The best order of 7 unequal line charges on a ring

7 classical particles move on a circle of radius 1: 5 of kind A (charge q = 1), 1 of kind B (charge q = 3) and 1 of kind C (charge q = 6). A pair at chord distance r adds −qq′ ln r. Find the order in the ground state, and enclose its energy E₀.

Bounds, including the cost of other orders, are rounded outwards (lower ones down, upper ones up), and the closest rival's energy down and its slack up. Percentages come from the printed bounds.

Clusters first. Each pair is best off diametrically opposite, which gives AA 10 × (−0.6931), AB 5 × (−2.0794), AC 5 × (−4.1589), BC 1 × (−12.4766). So E₀ ≥ −50.60. The sum of a triple's three such pair energies has the minimum (certified as below) AAA −1.648 (×10), AAB −4.038 (×10), AAC −7.903 (×10), ABC −16.254 (×5). Each pair lies in 5 triples, and dividing the total by 5 gives E₀ ≥ −43.44. The 35 clusters of 4, divided by 10, give −38.60. The 21 clusters of 5, divided by 10, give −34.97.

In a fixed cyclic order a pair's angle θ stays between 0 and 2π, and with r = 2 sin(θ/2) its energy has a second derivative of at least (1/4)qq′. Under shifts δ with Σqδ = 0, the pairs' Taylor terms ½ × (1/4)qq′(δ − δ′)² add up to (7/4)Σqδ², as Σq = 14. So trial angles with net torques G (per radian) bound their whole order by E ≥ E_trial − Σ (1/7)G²/q. Take AAABAAC at 0, 31, 62, 114, 166, 199, 280 degrees. For each later particle, a row gives the distance, the pair energy and the torque on that particle, each calculated from the angles.
A₁ | 0.534, 0.6265, 1.803 | 1.03, −0.0296, 0.832 | 1.677, −1.5516, 0.974 | 1.985, −0.6857, 0.061 | 1.973, −0.6793, −0.084 | 1.286, −1.5072, −3.575
A₂ | 0.534, 0.6265, 1.803 | 1.325, −0.8448, 1.695 | 1.848, −0.614, 0.207 | 1.989, −0.6877, 0.053 | 1.648, −2.9983, −2.062
A₃ | 0.877, 0.3946, 3.075 | 1.576, −0.4549, 0.391 | 1.861, −0.621, 0.197 | 1.891, −3.8228, −1.033
B₄ | 0.877, 0.3946, 3.075 | 1.351, −0.9029, 1.637 | 1.985, −12.342, 1.105
A₅ | 0.568, 0.5656, 1.688 | 1.677, −3.1033, 1.948
A₆ | 1.299, −1.5691, 3.513
particle | G | slack
A₁ | −0.011 | 1.7×10⁻⁵
A₂ | 0.107 | 0.0016
A₃ | 0.005 | 3.6×10⁻⁶
B₄ | −0.073 | 0.00025
A₅ | 0.098 | 0.0014
A₆ | −0.022 | 6.9×10⁻⁵
C₇ | −0.104 | 0.00026
The rows' pair energies sum to −3.8269 − 4.5183 − 4.5041 − 12.8503 − 2.5377 − 1.5691. The minimum for AAABAAC is therefore in [−29.8100, −29.8063].

trial for AAABAAC | lower | upper | gap/(Σ_pairs qq′)
equal spacing | −34.1 | −27.1 | 9.6%
equilibrium rounded to 5° | −29.856 | −29.785 | 0.097%
equilibrium rounded to 1° | −29.8100 | −29.8063 | 0.0051%
equilibrium rounded to 0.1° | −29.807593 | −29.807581 | 1.6×10⁻⁵%
Here Σ_pairs qq′ = 73. Measured from the final upper bound, the cluster bounds leave 28%, 19%, 12% and 7.1%.

The closest rival, AAAABAC, taken at 0, 31, 61, 91, 142, 198, 280, has the torques −0.005, 0.045, −0.042, −0.055, 0.173, −0.085, −0.03, so it can't go below its energy less its slack, −29.7670 − 0.0035 = −29.7705. Certifying all 3 orders (up to rotation and reflection) at their equilibria, in interval arithmetic, took under 0.01 s.
rank | order | spacings, each to the nearest degree | E, at least
1 | AAABAAC | 31, 31, 52, 53, 32, 81, 80 | −29.807586
2 | AAAABAC | 31, 30, 30, 52, 55, 82, 80 | −29.7683
3 | AAAAABC | 31, 29, 29, 30, 52, 109, 80 | −29.653
The first equilibrium's energy is at most −29.807585. So −29.807586 ≤ E₀ ≤ −29.807585, and the ground state is AAABAAC. Any inequivalent order costs at least 0.039 more, about 0.053% of Σ_pairs qq′.